Spectral gap of a quantum graph with 14 vertices and 14 wires

The wires are AD, AK, BC, BE, CD, CL, DM, EF, EG, GH, GJ, HI of length 1; AB, HN of length 3. The Hamiltonian is −d²/dx², with ψ continuous and outgoing slopes that add up to zero at each vertex, so λ₁ = 0. Bound the gap λ₂. Does an extra wire raise it or lower it?

Bounds are rounded outwards (lower ones down, upper ones up). Percentages and ratios come from the printed bounds.

Cutting AK, BE, CL, DM, EF, EG, GH, GJ, HI or HN disconnects the graph, so rearrangement compares it only with an interval of the same length 18 (Nicaise): λ₂ ≥ π²/324 ≥ 0.0304.

From above, take ψ linear on each wire, with A = −6, B = −3, C = −5, D = −6, E = 1, F = 1, G = 4, H = 7, I = 7, J = 4, K = −6, L = −5, M = −6, N = 10.

wire | ℓ | ∫ψ′² | ∫ψ | ∫ψ²
AB | 3 | 3 | −27/2 | 63
AD | 1 | 0 | −6 | 36
AK | 1 | 0 | −6 | 36
BC | 1 | 4 | −4 | 49/3
BE | 1 | 16 | −1 | 7/3
CD | 1 | 1 | −11/2 | 91/3
CL | 1 | 0 | −5 | 25
DM | 1 | 0 | −6 | 36
EF | 1 | 0 | 1 | 1
EG | 1 | 9 | 5/2 | 7
GH | 1 | 9 | 11/2 | 31
GJ | 1 | 0 | 4 | 16
HI | 1 | 0 | 7 | 49
HN | 3 | 3 | 51/2 | 219
all | 18 | 45 | −3/2 | 568

With its mean removed, λ₂ ≤ 45/(568 − (−3/2)²/18) = 360/4543 ≤ 0.07925.

On all such functions, ∫ψ′² − 0.075∫ψ² has the diagonal (2.208, 2.208, 2.925, 2.925, 2.925, 0.975, 2.925, 2.208, 0.975, 0.975, 0.975, 0.975, 0.975, 0.2583) and the off-diagonals −1.0125 for ℓ = 1 and −0.3708 for ℓ = 3. Of its pivots 2.21, 2.15, 2.45, 1.96, 2.31, 0.531, 2.11, 1.72, 0.380, 0.138, 0.225, −0.443, 2.09, 0.016, one is negative, so these functions' gap exceeds 0.075. The rest of a general ψ vanishes at the vertices, adds its energy without a cross term, and costs at least π²/9. By Cauchy–Schwarz, 1/λ₂ ≤ 1/0.075 + 9/π², so λ₂ ≥ 0.07019. Dividing the wires into equal elements, the same two arguments give:

length | nodes | lower | upper | width/upper | time
1 | 18 | 0.07528 | 0.07587 | 0.78% | 2 ms
1/2 | 36 | 0.07536 | 0.07551 | 0.20% | 2 ms
1/4 | 72 | 0.075382 | 0.075419 | 0.049% | 5 ms
1/8 | 144 | 0.0753875 | 0.0753966 | 0.012% | 10 ms

On a wire of length ℓ, a solution of energy k² is fixed by its end values, which allows an exact count. The number of levels below k² is Σ⌊kℓ/π⌋ plus the number of negative Gaussian pivots of the vertex matrix with diagonal Σ cot kℓ and off-diagonals −1/sin kℓ.

Here every kℓ is below π, so only the pivots count.

k | pivots, A to N | count
0.27457 | 8.03, 7.79, 8.91, 7.12, 8.40, 1.93, 7.67, 6.25, 1.37, 0.479, 0.766, −2.05, 6.89, 9.0×10⁻⁶ | 1
0.27458 | 8.03, 7.79, 8.90, 7.12, 8.40, 1.93, 7.67, 6.25, 1.37, 0.479, 0.766, −2.05, 6.89, −0.00011 | 2

The count alone gives 0.0753886 ≤ λ₂ ≤ 0.0753942, and its lower bound is 2.5 times the first one.

An extra wire adds both a connection and some length. The same count is repeated for four of the 91 pairs of vertices, starting where the trial ψ differs most.

added | ℓ | trial ψ at its vertices | new λ₂ ≥ | new λ₂ ≤ | change of midpoint
AN | 1 | −6, 10 | 0.19571 | 0.19572 | +160%
AN | 3 | −6, 10 | 0.15260 | 0.15261 | +102%
AN | 8 | −6, 10 | 0.090720 | 0.090722 | +20%
GM | 1 | 4, −6 | 0.12211 | 0.12212 | +62%
GM | 3 | 4, −6 | 0.10475 | 0.10476 | +39%
GM | 8 | 4, −6 | 0.083799 | 0.083800 | +11%
FL | 1 | 1, −5 | 0.085916 | 0.085917 | +14%
FL | 3 | 1, −5 | 0.080878 | 0.080879 | +7.3%
FL | 8 | 1, −5 | 0.071268 | 0.071269 | −5.5%
DL | 1 | −6, −5 | 0.072339 | 0.072340 | −4.0%
DL | 3 | −6, −5 | 0.066293 | 0.066294 | −12%
DL | 8 | −6, −5 | 0.053842 | 0.053843 | −29%

Among these, the largest rise is 160%, for AN of length 1, and the largest fall is 29%, for DL of length 8.